Barta bounds for the odd (0,0) level of charges 2 and 1 in a plane at R = 2

An electron in ℝ² has H = −½Δ − 2/r_A − 1/r_B in atomic units, with A and B fixed 2 apart. With ξ = (r_A+r_B)/2 and η = (r_B−r_A)/2, the odd (0,0) state is y f(ξ)g(η), y being the coordinate across the axis, where f has no node and g has no node. We enclose its energy E without any integral.

Bounds are rounded outwards (lower ones down, upper ones up). Gaps come from the printed bounds.

The atomic ψ = y exp(−(4/3)r_A) has Hψ/ψ = −8/9 − 1/r_B, which has no floor. With both cusps, y exp(−(4/3)r_A − (2/3)r_B) has Hψ/ψ = −10/9 − (8/9)cos θ, where AB subtends θ at the electron, so −2 ≤ E ≤ −2/9.

For E = −(1/2)p², 2r_Ar_B(H−E) acts on fg as the sum of
X = −(ξ²−1)∂² − 3ξ∂ + p²(ξ²−1) − 6ξ and Y = −(1−η²)∂² + 3η∂ + p²(1−η²) − 2η.
X's lowest eigenvalue α and Y's lowest β grow with p and cancel at this level, so α + β ≥ 0 at some p proves E ≥ −(1/2)p². By Barta's inequality they lie within the ranges of Xf/f and Yg/g for positive trial functions.

From below, take p = 1.66, t = (ξ−1)/(ξ+1) in [0,1), and f = (ξ+1)^(0.31) e^(−1.66ξ)h(t). Then Xf/f has the term (3.32×1.81 − 6)ξ ≥ 0.0092, and the rest is −1.4942 − 0.2511t − [t(1−t)²h″ + (1.5 − 8.02t − 0.12t²)h′]/h. Put h = exp(∫v dt) with v = 0.03. That makes the rest
−1.5392 − 0.0114t + 0.0054t² − 0.0009t³,
which runs from −1.5392 at t = 0 to −1.5461 at 1. Adding the ξ term's 0.0092, α ≥ −1.537.
Put g = exp(∫v dη) with v = 0.82 + 0.52η − 0.16η². Then Yg/g = 2.7556 − 2η − 2.7556η² − (1−η²)(1.1924 + 0.5328η + 0.008η² − 0.1664η³ + 0.0256η⁴) + 3η(0.82 + 0.52η − 0.16η²)
= 1.5632 − 0.0728η − 0.0112η² + 0.2192η³ − 0.0176η⁴ − 0.1664η⁵ + 0.0256η⁶,
whose turning and end values are 1.5800 at η = −1, 1.5560 at −0.81, 1.5786 at −0.33, 1.5443 at 0.40, 1.5550 at 0.81 and 1.5400 at 1. So β ≥ 1.540, α + β ≥ 0.003, and E ≥ −(1/2)(1.66)² ≥ −1.3778. Here and below, coefficients are shown rounded, but each step and value uses the exact ones.

From above, take p = 1.65, and f = (ξ+1)^(0.31) e^(−1.65ξ)h(t). Then Xf/f has the term (3.3×1.81 − 6)ξ ≤ −0.027, and the rest is −1.488 − 0.2511t − [t(1−t)²h″ + (1.5 − 7.98t − 0.12t²)h′]/h. Put h = exp(∫v dt) with v = 0.03. That makes the rest
−1.533 − 0.0126t + 0.0054t² − 0.0009t³,
which runs from −1.5330 at t = 0 to −1.5411 at 1. Adding the ξ term's −0.027, α ≤ −1.560.
Put g = exp(∫v dη) with v = 0.83 + 0.5η − 0.16η². Then Yg/g = 2.7225 − 2η − 2.7225η² − (1−η²)(1.1889 + 0.51η − 0.0156η² − 0.16η³ + 0.0256η⁴) + 3η(0.83 + 0.5η − 0.16η²)
= 1.5336 − 0.02η − 0.018η² + 0.19η³ − 0.0412η⁴ − 0.16η⁵ + 0.0256η⁶,
whose turning and end values are 1.4900 at η = −1, 1.4794 at −0.88, 1.5356 at −0.16, 1.5301 at 0.24, 1.5423 at 0.73 and 1.5100 at 1. So β ≤ 1.543, α + β ≤ −0.017, and E ≤ −(1/2)(1.65)² ≤ −1.361.

At p = 1.66, α's floor −1.537 becomes −1.74 without the coefficient 0.03. At p = 1.66, β's floor 1.540 becomes −0.92 without the coefficient 0.82, −0.02 without the coefficient 0.52 and 1.10 without the coefficient −0.16. Without (ξ+1)^(0.31), Xf/f would fall like −1.02ξ and give no bound.

Tuning p and the polynomials in the two exponents, of the listed degrees in t and η, gives these bounds on E. It starts from a fit to the finite-difference results below. The slack is how far the floors lie under α and β at the true p.
degrees | lower | upper | gap/(−E) | slack under α, β | time
0, 0 | −3.16 | −1.03 | 155% | 0.2, 4 | 2 ms
0, 1 | −2.01 | −1.30 | 52% | 0.2, 2 | 20 ms
1, 2 | −1.408 | −1.353 | 4.0% | 7×10⁻⁵, 0.1 | 60 ms
1, 3 | −1.3738 | −1.3696 | 0.31% | 7×10⁻⁵, 0.01 | 40 ms
2, 4 | −1.3722 | −1.3703 | 0.14% | 5×10⁻⁶, 0.003 | 60 ms
3, 6 | −1.371456 | −1.371424 | 0.0023% | <10⁻⁶, 7×10⁻⁵ | 70 ms
4, 8 | −1.3714405 | −1.3714347 | 0.00042% | <10⁻⁶, 1×10⁻⁵ | 0.1 s

Finite differences, uncertified, give E ≈ −1.37144 and α = −β ≈ −1.546. At degree 3, the best Yg/g touches its floor at −0.83 (weight 0.08), 0.37 (weight 0.71) and 1.00 (weight 0.21), the weights being the Lagrange multipliers of the search for the highest floor. As a distribution these have ⟨η⟩ = 0.41 and ⟨η²⟩ = 0.36, against the true 0.40 and 0.36.